Closed-walk bounds for the Γ-matrix Kitaev model on a bond-depleted diamond lattice, K = (3, 2, 3, 3)

Spins 3/2, each with five anticommuting Hermitian matrices Γ that square to 1, sit on an infinite diamond lattice with 1/4 of its bonds removed. Its 3D cell has eight sites (A1 to A4, B1 to B4), and B2(0,0,1) is B2 shifted by (0,0,1) cells. Each cell's twelve bonds form four symmetry classes:
class 1, K₁ = 3: A1–B2, A2–B1, A3–B3, A4–B4 (making dimers)
class 2, K₂ = 2: A1–A2, A3–A4 (making dimers)
class 3, K₃ = 3: B1–B2(0,0,1), B3–B4(0,0,−1) (making dimers)
class 4, K₄ = 3: A1–A3, A1–A3(1,0,0), A2–A4(0,1,0), A2–A4(1,1,0) (making chains)
A site uses a different Γ for each of its bonds in H = Σ K ΓᵢΓⱼ. Bound the ground-state energy per site, e, without assuming a flux sector.

Bounds are rounded outwards (lower ones down, upper ones up). Gaps come from the printed bounds.

Kitaev's mapping turns H into free Majorana fermions with conserved bond signs uᵢⱼ = −uⱼᵢ = ±1. For the best signs, e = −⟨|ε|⟩/2, averaged over the eigenvalues ε of Mᵢⱼ = iKuᵢⱼ. Row sums show |ε| ≤ 11. The moments μₙ = ⟨εⁿ⟩ count closed walks, and odd loops cancel against their reverses. Let w₁, w₂, w₃, w₄, w₅ be the mean product of iu around these loops, from −1 (π flux) to 1:
w₁: A1–A3–A4–A2(0,−1,0)–A4(1,0,0)–A3(1,0,0), two hexagons a cell
w₂: A1–A3–B3–B4(0,0,−1)–A4(0,0,−1)–A2(0,−1,−1)–A4(1,0,−1)–B4(1,0,−1)–B3(1,0,0)–A3(1,0,0), two decagons a cell
w₃: A1–A2–B1–B2(0,0,1)–A1(0,0,1)–A3(0,0,1)–B3(0,0,1)–B4–A4–A3, four decagons a cell
w₄: A1–A3–A4–A2(0,−1,0)–A4(1,0,0)–A2(1,−1,0)–A4(2,0,0)–A3(2,0,0)–A1(1,0,0)–A3(1,0,0), two decagons a cell
w₅: A1–A2–A4(1,1,0)–A2(1,0,0)–A1(1,0,0)–A3(1,0,0)–A4(1,0,0)–A2(0,−1,0)–A4–A3, four decagons a cell
With ΣK² = 31 at A1 and 18 at B1,
  μ₂ = 49/2
  μ₄ = 2149/2
  μ₆ = 57650 + 972w₁
  μ₈ = 6821869/2 + 184032w₁
  μ₁₀ = 426390019/2 + 23135220w₁ + 295245w₂ + 262440w₃ + 131220w₄ + 116640w₅

Cauchy–Schwarz gives e ≥ −√μ₂/2 ≥ −2.4749. An even polynomial that touches t = |ε| from above at 3 and 8 uses more:
  83520 + 13465t² − 170t⁴ + t⁶ − 63888t = (t − 3)²(t − 8)²(145 + 22t + t²) ≥ 0.
Averaging gives 63888⟨|ε|⟩ ≤ 576795/2 + 972w₁, which is at most 578739/2, at w₁ = 1. So e ≥ −192913/85184 > −2.2647.

For a trial sector, take u = 1 along each bond as listed, but −1 on A1–A2, A1–A3 and A2–A4(1,1,0), repeated in every cell. Then w₁ = 1, w₂ = 1, w₃ = 1, w₄ = 1 and w₅ = 1, and this sector has μ₄ = 2149/2 and μ₆ = 58622. Hölder's inequality gives e ≤ −√(μ₂³/μ₄)/2 ≤ −1.8497, and polynomials under |ε| of degree 8, 12, 16 and 32 give −2.0503, −2.1173, −2.1470 and −2.1788. An uncertified band sum is −2.1878.

Any even polynomial above |ε| on [0, 11] bounds e from below once every loop is given its worst flux. A linear program picks one of each degree, and Sturm's theorem checks it. The last two columns describe the uncertified optimum, and like the gap they use the loop relations.
degree | loop types | e ≥ | with loop relations | relative gap to −2.1788 | touches at t | w₁, w₂, w₃, w₄
2 | 0 | −2.4749 | −2.4749 | 14% | 5.0 | –
4 | 0 | −2.3721 | −2.3721 | 8.9% | 4.4, 11.0 | –
6 | 1 | −2.2606 | −2.2606 | 3.8% | 3.2, 7.6 | 1
8 | 1 | −2.2442 | −2.2442 | 3.0% | 3.0, 7.2, 11.0 | 1
10 | 5 | −2.2167 | −2.2167 | 1.7% | 2.4, 5.9, 8.5 | 1, 1, 1, 1
12 | 8 | −2.2130 | −2.2121 | 1.5% | 2.2, 5.7, 8.3, 11.0 | 1, 1, 1, 1
14 | 27 | −2.2064 | −2.2031 | 1.1% | 1.9, 4.9, 7.2, 8.8 | 1, 1, 1, 1
16 | 62 | −2.2058 | −2.2011 | 1.0% | 1.9, 4.7, 6.9, 8.7, 11.0 | 1, 1, 1, 1
18 | 224 | −2.2046 | −2.1967 | 0.82% | 1.6, 4.0, 6.1, 7.9, 9.0 | 1, 1, 1, 1
The 8508 loop relations at degree 18 are among the linear inequalities that follow when two loops' signs fix that of a third.

The best lower bound is the table's entry for degree 18 with loop relations, from a separate polynomial that isn't printed. So −2.1967 ≤ e ≤ −2.1788. The 0.0179 between the bounds is too wide for this energy argument to fix the sign of w₁, w₂ or w₃. Only w₁, w₂ and w₃ were tested in this way.